Two strictly correlated electrons in a dot of 11 squares

In the continuous plane, the density ρ is constant on unit squares, listed with their lowest corners: A (2,0) 0.2, B (3,0) 0.4, C (0,1) 0.35, D (1,1) 0.2, E (2,1) 0.15, F (3,1) 0.2, G (4,1) 0.1, H (1,2) 0.15, J (2,2) 0.1, K (3,2) 0.1, L (3,3) 0.05. Pairs at distance d repel with w = 1/√(d² + 1). V is the least mean repulsion of any plan, a joint distribution of the 2 positions with density ρ.

Bounds on V are rounded outwards (lower ones down, upper ones up), and the constant κ is rounded up. Gaps come from the printed numbers.

With ∫rρ = (4.9, 2.85) and ∫r²ρ ≈ 20.43, the mean d² of a pair is at most about 2(20.43 − 32.13/2) = 8.73, which would need a fixed centre of mass. As w is falling and convex in d², V ≥ 0.320.

A plan on cell centres becomes a continuous one, with the same distances, when all particles slide together across their cells. This one gives V ≤ 0.372:
probability | cells | d² | repulsion, rounded
0.1 | AJ | 4 | 0.4472
0.1 | AK | 5 | 0.4082
0.1 | BC | 10 | 0.3015
0.15 | BD | 5 | 0.4082
0.15 | BH | 8 | 0.3333
0.05 | CE | 4 | 0.4472
0.2 | CF | 9 | 0.3162
0.05 | DG | 9 | 0.3162
0.05 | EG | 4 | 0.4472
0.05 | EL | 5 | 0.4082

For a lower bound, take any plan and round each coordinate up or down at random, independently and without bias, to a mesh of spacing h. That adds a variance of h²/6 on average, so if w″ ≤ κ the repulsion rises by at most κh²/6 for each pair and axis, or κh²/3 in all. Here w″ peaks at d² = 1.5, and κ = 0.203 suffices. Whatever the plan, each cell's weight goes equally to its corners, giving node occupations m. So for any potential u on the nodes, the rounded plan costs at least the mesh bound, Σmu + min(repulsion − Σu), minimized over all their configurations. For h = 1, with an optimal u rounded:
y = 0, x = 2, 3, 4: m = 0.05, 0.15, 0.1; u = 0.121, 0.156, 0.081
y = 1, x = 0, 1, 2, 3, 4, 5: m = 0.0875, 0.1375, 0.1375, 0.2375, 0.175, 0.025; u = 0.015, 0.121, 0.228, 0.262, 0.156, 0.049
y = 2, x = 0, 1, 2, 3, 4, 5: m = 0.0875, 0.175, 0.15, 0.1375, 0.1, 0.025; u = 0, 0.107, 0.213, 0.248, 0.141, 0.034
y = 3, x = 1, 2, 3, 4: m = 0.0375, 0.0625, 0.0625, 0.0375; u = 0.032, 0.107, 0.121, 0.066
y = 4, x = 3, 4: m = 0.0125, 0.0125; u = 0.015, 0
Rounded down, Σmu is 0.2954 and the minimum is 0.0385, with particles at (3, 0) and (2, 3).

Finer meshes, with upper bounds from sliding plans across cells of side h (the best of which stands for V in gap/V), give
h | nodes | mesh bound | κh²/3, rounded up | V ≥ | V ≤ | gap/V | time
1 | 21 | 0.333 | 0.068 | 0.265 | 0.372 | 31% | 0.01 s
1/2 | 63 | 0.3439 | 0.0170 | 0.3269 | 0.3522 | 7.3% | 0.02 s
1/3 | 127 | 0.3455 | 0.0076 | 0.3379 | 0.3495 | 3.3% | 0.04 s
1/4 | 213 | 0.3462 | 0.0043 | 0.3419 | 0.3486 | 1.9% | 0.09 s
1/6 | 451 | 0.34674 | 0.00188 | 0.34486 | 0.34778 | 0.84% | 0.3 s
1/8 | 777 | 0.34693 | 0.00106 | 0.34587 | 0.34752 | 0.47% | 0.9 s

Averages over the finest plan (uncertified):
one electron in | its partner's position | distance
A, around (2.5, 0.5) | (2.9, 2.8) | 2.6
B, around (3.5, 0.5) | (1.4, 2.1) | 2.7
C, around (0.5, 1.5) | (3.3, 1.3) | 2.9
D, around (1.5, 1.5) | (4.0, 1.1) | 2.7
E, around (2.5, 1.5) | (2.5, 1.4) | 2.6
F, around (3.5, 1.5) | (0.7, 1.3) | 2.9
G, around (4.5, 1.5) | (1.9, 1.3) | 2.7
H, around (1.5, 2.5) | (3.3, 0.4) | 2.7
J, around (2.5, 2.5) | (2.9, 0.2) | 2.4
K, around (3.5, 2.5) | (2.0, 0.6) | 2.5
L, around (3.5, 3.5) | (2.5, 0.9) | 2.8